One qubit and three modes with transverse and longitudinal coupling

With Pauli matrices X, Y, Z and untruncated oscillators a, b and c, in units of a's quantum,
H = 1.5Z + a†a + 1.5b†b + 0.5c†c + 0.6X(a + a†) + Z(b + b†) + 0.6X(c + c†).
Bound the ground energy E from below, by sums of squares and by constraints on the ground state's moments.

Bounds are rounded outwards (lower ones down, upper ones up). Gaps and percentages come from the printed numbers, unless stated otherwise.

H is real and commutes with Z(−1)^(a†a + c†c). A Ritz state with up to 12 quanta gives E ≤ −2.32205702, which is S ≈ 0.822 below the uncoupled level at −1.500. Dropping the squares A†A with A = 0.6X + a, 1.5A†A with A = (2/3)Z + b and 0.5A†A with A = 1.2X + c leaves −131/75 + 1.5Z, so E ≥ −3.2467, a gap of 1.1 S.

Any other squares A†A may be dropped too, if what remains acts on the qubit alone. Letting A combine a, a†, b, b†, c, c† and qubit operators of the same symmetry gives −2.5008, closing 81% of that gap. Further terms in A, the best pair first, with the runners-up in brackets:
iYb and iYb†: −2.3744, 94% closed (in their place, the pair with iYc would reach about −2.4164 and that with iYa −2.4290).
Xb and Xb†: −2.3349, 99% closed (in their place, the pair with Zc would reach about −2.3589 and that with Za −2.3635).
Zc and Zc†: −2.3271, 99% closed (in their place, the pair with Za would reach about −2.3289 and that with Xa −2.3349).

Pruned and rounded, such a certificate is H = R + Σ Qᵢⱼvᵢ†vⱼ, with Q positive semidefinite and given by its lower triangle:
v = (X, iY, a, a†, c, c†, Xb, Xb†, iYb, iYb†),
Q = [1.414; −0.649, 0.584; 0.357, −0.131, 0.945; 0.243, −0.131, 0, 0.055; 0.332, −0.155, −0.066, 0.022, 0.416; 0.268, −0.155, −0.022, 0.066, 0, 0.084; −0.356, 0.198, −0.066, −0.067, −0.076, −0.076, 0.097; 0.354, −0.197, 0.067, 0.066, 0.076, 0.076, −0.094, 0.095; −0.616, −0.215, −0.067, −0.097, −0.075, −0.099, 0.101, −0.101, 1.196; −0.385, 0.217, −0.097, −0.067, −0.099, −0.075, 0.101, −0.101, 0.094, 0.112].
Expanding reproduces H's terms with oscillators, for example:
Xa: 0.357 + 0.243 = 0.6
Zb: 0.616 + 0.385 − 0.198 + 0.197 = 1
Xc: 0.332 + 0.268 = 0.6
a†a: 0.945 + 0.055 = 1
b†b: 0.097 + 0.095 + 1.196 + 0.112 = 1.5
c†c: 0.416 + 0.084 = 0.5
b: −0.356 + 0.354 − 0.215 + 0.217 = 0
iYa: 0.131 − 0.131 = 0
iYc: 0.155 − 0.155 = 0
ac: −0.022 + 0.022 = 0
What remains is R = −2.344, so E ≥ −2.344. This short version closes 98% of the first gap.

Allowing every A that is linear in the oscillators is the same as minimizing ⟨H⟩ over moments of degree 2 with all ⟨A†A⟩ ≥ 0, and gives −2.3249. An eigenstate also has ⟨[H, O]⟩ = 0, which that optimum violates. Of the most violated cases, these four gain most, with shares from unrounded bounds:
[H, Xa] = −0.6 − Xa + 3iYa + 2i(Yab + Yb†a) has the mean 0.016. Imposed alone, it closes 1.4% of what is left.
[H, iYc] = −0.6Z + 3Xc − 0.5iYc − 1.2(Zac + Za†c + Zc² + Zc†c) + 2(Xbc + Xb†c) has the mean 0.022. Imposed alone, it closes 1.4% of what is left.
[H, Zb] = −1 − 1.5Zb − 1.2i(Yab + Ya†b + Ybc + Yc†b) has the mean 0.0085. Imposed alone, it closes under 1% of what is left.
[H, Xc] = −0.6 − 0.5Xc + 3iYc + 2i(Ybc + Yb†c) has the mean 0.0040. Imposed alone, it closes under 1% of what is left.
A ground state has ⟨O†[H, O]⟩ ≥ 0 as well, since O cannot lower its energy. The cases that limit the fourth moments are
O = a²: ⟨1.2Xa†²a + 2a†²a²⟩ ≤ 0.
O = ab: ⟨Za†b†a + 0.6Xa†b†b + 2.5a†b†ab⟩ ≤ 0.
O = ac: ⟨0.6(Xa†c†a + Xa†c†c) + 1.5a†c†ac⟩ ≤ 0.
O = b²: ⟨2Zb†²b + 3b†²b²⟩ ≤ 0.
O = bc: ⟨0.6Xb†c†b + Zb†c†c + 2b†c†bc⟩ ≤ 0.
O = c²: ⟨1.2Xc†²c + c†²c²⟩ ≤ 0.

In the table O runs over the products whose commutator fits the degree, and ⟨Oᵢ†[H, Oⱼ]⟩ is a positive matrix.
constraints | moments | lower bound | gap/S | time
degree 2: squares | 31 | −2.3249 | 0.0035 | 20 ms
and [H, O] | 31 | −2.3231 | 0.0013 | 20 ms
and O†[H, O] | 31 | −2.3231 | 0.0013 | 30 ms
degree 4: squares alone | 219 | −2.3249 | 0.0035 | 0.2 s
and O†[H, O] for O = a², ab, ac, b², bc, c² | 219 | −2.32222 | 2.0e-4 | 0.1 s
and [H, O] | 219 | −2.322094 | 4.5e-5 | 0.2 s
and O†[H, O] | 219 | −2.32205707 | 6.1e-8 | 0.3 s
Squares of degree 4 alone gain nothing, as their quartic terms cannot cancel. The solver's residuals are bounded with the ground state's ‖aᵏψ‖ ≤ 0.6ᵏ, ‖bᵏψ‖ ≤ (2/3)ᵏ and ‖cᵏψ‖ ≤ 1.2ᵏ, which follow from taking those powers for O. Maximizing ⟨H⟩ under the last row's constraints gives E ≤ −2.3220525 with no trial state.

With ⟨H⟩ held below the Ritz bound, the sixth row encloses these moments of the equal mixture of ground states:
moment | first row's optimum (uncertified) | proved
⟨Z⟩ | −0.917 | [−0.9235, −0.9232]
⟨Xa⟩ | −0.154 | [−0.1470, −0.1467]
⟨Zb⟩ | −0.589 | [−0.5931, −0.5928]
⟨Xc⟩ | −0.208 | [−0.1951, −0.1946]
⟨a²⟩ | 0.092 | [0.0880, 0.0882]
⟨a†a⟩ | 0.042 | [0.0383, 0.0385]
⟨b†b⟩ | 0.380 | [0.3841, 0.3844]
⟨c†c⟩ | 0.101 | [0.0879, 0.0885]